Anticommuting sets for six Majorana fermions with five couplings

The γᵢ are Hermitian, with γᵢγⱼ + γⱼγᵢ = 2δᵢⱼ, and act on 8 states, of both fermion parities. A string is a Hermitian product such as iγ₁γ₂, and squares to 1. Enclose the lowest eigenvalue E₀ of
  (a) H = −iγ₂γ₅ + 2iγ₅γ₆ − γ₁γ₂γ₄γ₅ − γ₂γ₃γ₄γ₅ + γ₂γ₄γ₅γ₆
  (b) H = −iγ₂γ₅ − iγ₅γ₆ + 2γ₁γ₂γ₄γ₅ − 2γ₂γ₃γ₄γ₅ + γ₂γ₄γ₅γ₆
  (c) H = iγ₂γ₅ + iγ₅γ₆ − γ₁γ₂γ₄γ₅ − γ₂γ₃γ₄γ₅ + γ₂γ₄γ₅γ₆

Bounds are rounded outwards (lower ones down, upper ones up). Percentages come from the rounded numbers as printed.

(a) Giving each term its own lowest eigenvalue, E₀ ≥ −6. These terms anticommute:
  iγ₂γ₅ with iγ₅γ₆
  iγ₅γ₆ with γ₁γ₂γ₄γ₅, γ₂γ₃γ₄γ₅
  γ₁γ₂γ₄γ₅ with γ₂γ₃γ₄γ₅, γ₂γ₄γ₅γ₆
  γ₂γ₃γ₄γ₅ with γ₂γ₄γ₅γ₆
A sum Σ aP of mutually anticommuting strings squares to Σ a², so it is at least −√(Σ a²). Splitting the terms into such groups,
  −iγ₂γ₅ + 2iγ₅γ₆ ≥ −√(1 + 4) = −√5
  −γ₁γ₂γ₄γ₅ − γ₂γ₃γ₄γ₅ + γ₂γ₄γ₅γ₆ ≥ −√(1 + 1 + 1) = −√3
and E₀ ≥ −√3 − √5 ≥ −3.9682.

Putting a = ⟨P⟩ gives Σ⟨P⟩² ≤ 1 on any such set. These inequalities can be added with weights, even where the sets overlap. The weighted sets
  5 × {iγ₂γ₅, iγ₅γ₆}
  3 × {iγ₅γ₆, γ₁γ₂γ₄γ₅, γ₂γ₃γ₄γ₅}
  4 × {γ₁γ₂γ₄γ₅, γ₂γ₃γ₄γ₅, γ₂γ₄γ₅γ₆}
add up to 5⟨iγ₂γ₅⟩² + 8⟨iγ₅γ₆⟩² + 7⟨γ₁γ₂γ₄γ₅⟩² + 7⟨γ₂γ₃γ₄γ₅⟩² + 4⟨γ₂γ₄γ₅γ₆⟩² ≤ 12. By Cauchy–Schwarz, with each squared coupling divided by its coefficient in that sum,
  ⟨H⟩² ≤ 12·(1/5 + 4/8 + 1/7 + 1/7 + 1/4) = 519/35,
so E₀ ≥ −3.8508.

For an upper bound, start from the uniform mixture with iγ₂γ₄ = iγ₅γ₆ = −1. With c = cos θ and s = sin θ, U = exp(iθG/2) has U†PU = cP + i·sPG if P anticommutes with G. Apply U in turn for
  G = iγ₂γ₆, c₁ = 15/17, s₁ = −8/17
  G = iγ₃γ₆, c₂ = 12/13, s₂ = 5/13
  G = iγ₁γ₆, c₃ = 12/13, s₃ = −5/13
Only products of the fixed strings have nonzero means in the starting state, so ⟨iγ₂γ₅⟩ = −s₁ = 8/17, ⟨iγ₅γ₆⟩ = −c₁c₂c₃ = −2160/2873, ⟨γ₁γ₂γ₄γ₅⟩ = −c₂s₃ = 60/169, ⟨γ₂γ₃γ₄γ₅⟩ = s₂ = 5/13, ⟨γ₂γ₄γ₅γ₆⟩ = −c₂c₃ = −144/169. This gives ⟨H⟩ = −8/17 + 2·(−2160/2873) − 60/169 − 5/13 − 144/169 ≤ −3.5659.

Hence −3.8508 ≤ E₀ ≤ −3.5659, a gap of 8.0% of the trial energy's depth below the spectrum's mean (at 0). Numerically (uncertified) E₀ ≈ −3.6458, so the lower bound has 72% of the slack.

(b) Term by term, E₀ ≥ −7. Grouping the terms,
  −iγ₂γ₅ − iγ₅γ₆ ≥ −√(1 + 1) = −√2
  2γ₁γ₂γ₄γ₅ − 2γ₂γ₃γ₄γ₅ + γ₂γ₄γ₅γ₆ ≥ −√(4 + 4 + 1) = −3
and E₀ ≥ −3 − √2 ≥ −4.4143.

The weighted sets
  1 × {iγ₂γ₅, iγ₅γ₆}
  1 × {iγ₅γ₆, γ₁γ₂γ₄γ₅, γ₂γ₃γ₄γ₅}
  2 × {γ₁γ₂γ₄γ₅, γ₂γ₃γ₄γ₅, γ₂γ₄γ₅γ₆}
add up to ⟨iγ₂γ₅⟩² + 2⟨iγ₅γ₆⟩² + 3⟨γ₁γ₂γ₄γ₅⟩² + 3⟨γ₂γ₃γ₄γ₅⟩² + 2⟨γ₂γ₄γ₅γ₆⟩² ≤ 4. By Cauchy–Schwarz,
  ⟨H⟩² ≤ 4·(1 + 1/2 + 4/3 + 4/3 + 1/2) = 56/3,
so E₀ ≥ −2√42/3 ≥ −4.3205.

For an upper bound, start from the uniform mixture with iγ₃γ₄ = −1, iγ₂γ₅ = 1. Apply U in turn for
  G = iγ₁γ₃, c₁ = 21/29, s₁ = −20/29
  G = iγ₃γ₆, c₂ = 15/17, s₂ = −8/17
  G = iγ₂γ₆, c₃ = 24/25, s₃ = −7/25
Then ⟨iγ₂γ₅⟩ = c₃ = 24/25, ⟨iγ₅γ₆⟩ = −s₃ = 7/25, ⟨γ₁γ₂γ₄γ₅⟩ = s₁c₃ = −96/145, ⟨γ₂γ₃γ₄γ₅⟩ = c₁c₂c₃ = 1512/2465, ⟨γ₂γ₄γ₅γ₆⟩ = c₁s₂ = −168/493. This gives ⟨H⟩ = −24/25 − 7/25 + 2·(−96/145) − 2·(1512/2465) − 168/493 ≤ −4.1316.

Hence −4.3205 ≤ E₀ ≤ −4.1316, a gap of 4.6% of the trial energy's depth below the spectrum's mean (at 0). Numerically E₀ ≈ −4.1623, so the lower bound has 84% of the slack.

(c) Term by term, E₀ ≥ −5. Grouping the terms,
  iγ₂γ₅ + iγ₅γ₆ ≥ −√(1 + 1) = −√2
  −γ₁γ₂γ₄γ₅ − γ₂γ₃γ₄γ₅ + γ₂γ₄γ₅γ₆ ≥ −√(1 + 1 + 1) = −√3
and E₀ ≥ −√2 − √3 ≥ −3.1463.

The weighted sets
  5 × {iγ₂γ₅, iγ₅γ₆}
  1 × {iγ₅γ₆, γ₁γ₂γ₄γ₅, γ₂γ₃γ₄γ₅}
  6 × {γ₁γ₂γ₄γ₅, γ₂γ₃γ₄γ₅, γ₂γ₄γ₅γ₆}
add up to 5⟨iγ₂γ₅⟩² + 6⟨iγ₅γ₆⟩² + 7⟨γ₁γ₂γ₄γ₅⟩² + 7⟨γ₂γ₃γ₄γ₅⟩² + 6⟨γ₂γ₄γ₅γ₆⟩² ≤ 12. By Cauchy–Schwarz,
  ⟨H⟩² ≤ 12·(1/5 + 1/6 + 1/7 + 1/7 + 1/6) = 344/35,
so E₀ ≥ −3.1351.

For an upper bound, start from the uniform mixture with iγ₁γ₄ = iγ₂γ₅ = −1. Apply U in turn for
  G = iγ₁γ₆, c₁ = 21/29, s₁ = 20/29
  G = iγ₁γ₃, c₂ = 21/29, s₂ = −20/29
  G = iγ₂γ₆, c₃ = 15/17, s₃ = −8/17
Then ⟨iγ₂γ₅⟩ = −c₃ = −15/17, ⟨iγ₅γ₆⟩ = s₃ = −8/17, ⟨γ₁γ₂γ₄γ₅⟩ = c₁c₂c₃ = 6615/14297, ⟨γ₂γ₃γ₄γ₅⟩ = −c₁s₂c₃ = 6300/14297, ⟨γ₂γ₄γ₅γ₆⟩ = −s₁ = −20/29. This gives ⟨H⟩ = −15/17 − 8/17 − 6615/14297 − 6300/14297 − 20/29 ≤ −2.9459.

Hence −3.1351 ≤ E₀ ≤ −2.9459, a gap of 6.4% of the trial energy's depth below the spectrum's mean (at 0). Numerically E₀ ≈ −3.0000, so the lower bound has 71% of the slack.